Bound states of a network with four attractive vertices and two leads

The wires are AB, AC, BD, DE, DG, DI, EF, EH, FG, HI, HJ of length 1. Half-infinite leads start at C and E. A continuous ψ has the energy ∫ψ′² + Σαψ(vertex)², with α = −2 at D; α = −1 at F, I and J; α = 0 at E; α = 1 at A, B, C, G and H. Count the levels λ = −κ² below the continuum, and bound them.

Bounds on λ and κ are rounded outwards (lower ones down, upper ones up), and for the supersolution κ coth κℓ is rounded down and κ/sinh κℓ up. Percentages and factors come from the printed bounds, and are rounded up.

For given vertex values, named after the vertices, the least energy is approached with ψ linear on the wires and nearly constant on the leads:

3A² + 3B² + 2C² + 2D² + 3E² + F² + 3G² + 4H² + I² − 2AB − 2AC − 2BD − 2DE − 2DG − 2DI − 2EF − 2EH − 2FG − 2HI − 2HJ
= 2(C − A/2)² + (5/2)(A − 2B/5)² + (13/5)(B − 5D/13)² + (F − E − G)² + 2(G − D/2 − E/2)² + (29/26)(D − 39E/29 − 26I/29)² − (15/29)(E + 29H/15 + 13I/5)² + (18/5)(I + 4H/9)² + (47/9)(H − 9J/47)² − (9/47)J².

With two negative squares, there are exactly two negative levels.

Cutting every wire at its midpoint lowers all levels, and forcing ψ = 0 at a vertex's neighbours raises the lowest. Either way, each attractive vertex is left at the centre of a star, whose κ solves one equation.

vertex | cut star | pinned star
D | κ[4 tanh(κ/2)] = 2, κ ≤ 1.044 | unbound: Σ1/ℓ = 4 ≥ 2
F, I | κ[2 tanh(κ/2)] = 1, κ ≤ 1.044 | unbound: Σ1/ℓ = 2 ≥ 1
J | κ[tanh(κ/2)] = 1, κ ≤ 1.544 | unbound: Σ1/ℓ = 1 ≥ 1

So λ₁ ≥ −2.39. No pinned star binds, though the network does.

For given vertex values, the least energy plus κ²∫ψ² is a quadratic form. Its matrix Q has the diagonal α + κ×(leads) + Σκ coth κℓ and the off-diagonals −κ/sinh κℓ. At κ = 0.85, (κ coth κℓ, κ/sinh κℓ) is (1.229, 0.890) for ℓ = 1. Rounded down and applied to (2, 5, 1, 15, 11, 11, 7, 27, 26, 105), Q gives

A: 3.458×2 − 0.890×(5 + 1) = 1.576
B: 3.458×5 − 0.890×(2 + 15) = 2.16
C: 3.079×1 − 0.890×2 = 1.299
D: 2.916×15 − 0.890×(5 + 11 + 7 + 26) = 0.13
E: 4.537×11 − 0.890×(15 + 11 + 27) = 2.737
F: 1.458×11 − 0.890×(11 + 7) = 0.018
G: 3.458×7 − 0.890×(15 + 11) = 1.066
H: 4.687×27 − 0.890×(11 + 26 + 105) = 0.169
I: 1.458×26 − 0.890×(15 + 27) = 0.528
J: 0.229×105 − 0.890×27 = 0.015

Such a positive vector with no negative row (a supersolution) makes Q positive semidefinite, so λ₁ ≥ −0.7225. In general Q has one negative pivot for each level below −κ². Take the pivots from A to J.

At κ = 0.842 they are 3.45, 3.22, 2.82, 2.66, 4.22, 1.26, 2.41, 4.44, 0.850, 0.00045, and at 0.841 the negative one is J's −0.00048, so −0.7090 ≤ λ₁ ≤ −0.7072.
At κ = 0.41 they are 3.11, 2.81, 2.13, 1.88, 3.07, 0.803, 0.930, 3.36, −1.08, 0.00027, and at 0.409 the negative ones are I's −1.1 and J's −0.0012, so −0.16810 ≤ λ₂ ≤ −0.16728.

Against those upper bounds, κ² of the deepest cut stars overstates the binding energies by at most a factor of 3.4 and a factor of 6.6, and the supersolution, with κ set just above the numerical ground state's, overstates the first by at most 2.2%.

With R the inverse of the zero-energy form's matrix, changing one α by −1/Rᵥᵥ makes that form singular, and a level passes through zero.

vertex | α | Rᵥᵥ | the count becomes
A | 1 | 4/9 | 3 for α < −5/4
B | 1 | 5/18 | 3 for α < −13/5
C | 1 | 11/18 | 3 for α < −7/11 ≈ −0.636
D | −2 | −13/18 | 1 for α ≥ −8/13 ≈ −0.615
E | 0 | −1/18 | 1 for α ≥ 18
F | −1 | 1/9 | 3 for α < −10
G | 1 | −1/18 | 1 for α ≥ 19
H | 1 | 0 | 2 for every α
I | −1 | 5/18 | 3 for α < −23/5
J | −1 | −47/9 | 1 for α ≥ −38/47 ≈ −0.809